Casimir bounds for Mn₄ as a cubane

Sites 1, 2, 3 are Mn⁴⁺ (s = 3/2); site 4 is Mn³⁺ (s = 2). H = Σ J Sᵢ·Sⱼ over 6 bonds (model values, cm⁻¹):
J = 60 on 1–4, 2–4, 3–4
J = 10 on 1–2, 1–3, 2–3
Bound E₀, the lowest of its 320 energies, by splitting H into solvable pieces.

Bounds are rounded outwards (lower ones down, upper ones up). Gaps come from the printed bounds.

If H is a sum of pieces, E₀ is at least the sum of their lowest eigenvalues. S(A) sums the spins on the sites A, so S(A)² = Σ s(s+1) + 2Σ Sᵢ·Sⱼ. Two such spins of sizes a and b, coupled to c (written a ⊗ b → c), have S(A)·S(B) = [c(c+1) − a(a+1) − b(b+1)]/2. Images are under the 6 symmetries generated by (2 3) and (1 2).

Minimizing each bond, E₀ ≥ −3×10×(3/2)×(3/2 + 1) − 3×60×(3/2)×(2 + 1) = −922.5. That would need S₁·S(2,3,4) = −2×3.75 − 4.5 = −12, below its minimum −9.

A star is a site with some of its neighbours. A linear program shares the couplings among stars:
  5 S₁·S(2,3,4) ≥ −5×(3/2)×(5 + 1) = −45; likewise S₂·S(1,3,4) and S₃·S(1,2,4)
  55 S₄·S(1,2,3) ≥ −55×2×(9/2 + 1) = −605
Pairs in several pieces get their full J: 2×5 = 10 on 1–2; 55 + 5 = 60 on 1–4 (and pairs equivalent by symmetry). So E₀ ≥ −3×45 − 605 = −740. No weights do better: ⟨Sᵢ·Sⱼ⟩ = −8/3 on 1–2, 1–3, 2–3; −11/3 on 1–4, 2–4, 3–4 obeys all such inequalities at this energy. But it makes S(1,2,3,4)² = 17.25 + 2×(−3×8/3 − 3×11/3) = −20.75, below its minimum 0.75.

Adding triangles and tetrahedra:
  5 S(1,2,3,4)² ≥ 5×(1/2)×(3/2) = 3.75
  50 S₄·S(1,2,3) ≥ −50×2×(9/2 + 1) = −550
Pairs in several pieces get their full J: 50 + 10 = 60 on 1–4. Subtract the squares' s(s+1) terms, 15×3.75 + 5×6 = 86.25. So E₀ ≥ 3.75 − 550 − 86.25 = −632.5. Bicliques such as S(1,2)·S(3,4) gain nothing.

S(A)², S(B)² and S(A)·S(B) commute, so mixed pieces are solvable too, bonded or not:
  60 S₄·S(1,2,3) + 5 S(1,2,3)² is least at 2 ⊗ 9/2 → 5/2: 60×(−11) + 5×24.75 = −536.25
Subtract the squares' s(s+1) terms, 15×3.75 = 56.25. So E₀ ≥ −536.25 − 56.25 = −592.5.

Any state's mean energy bounds E₀ from above. A collinear state with 4 down frustrates 1–2, 1–3, 2–3 and gives −3×180 + 3×22.5 = −472.5. In a coupled state Sᵢ acts as gᵢS(A) (projection theorem), with g = 1 at first. Joining A to B adds the energy K times the product S(A)·S(B), where K = Σ J gᵢgⱼ over the bonds between them:
  Align S(1,2,3) to 9/2: g = 1/3, inner bonds 3×10×2.25 = 67.5.
  S(1,2,3) with S₄, 9/2 ⊗ 2 → 5/2: product (8.75 − 24.75 − 6)/2 = −11, K = 3×60×(1/3) = 60, energy −660.
So E₀ ≤ 67.5 − 660 = −592.5, with S = 5/2.

method | certified E₀ | relative gap to −592.50
6 bonds | ≥ −922.50 | 56%
+ 16 stars | ≥ −740.00 | 25%
+ 5 triangles and tetrahedra | ≥ −632.50 | 6.8%
+ 3 bicliques | ≥ −632.50 | 6.8%
1 piece as above | ≥ −592.50 | 0
SDP, ⟨O†O⟩ ≥ 0 for O linear in the spins (2 moments, <0.1 s) | ≥ −741.32 | 25%
SDP, O quadratic (8 moments, <0.1 s) | ≥ −592.501 | <0.001%
collinear | ≤ −472.50 | 20%
coupled | ≤ −592.50 | 0

The bounds meet: E₀ = −592.5 cm⁻¹ exactly, and the coupled state minimizes every piece of the last split at once.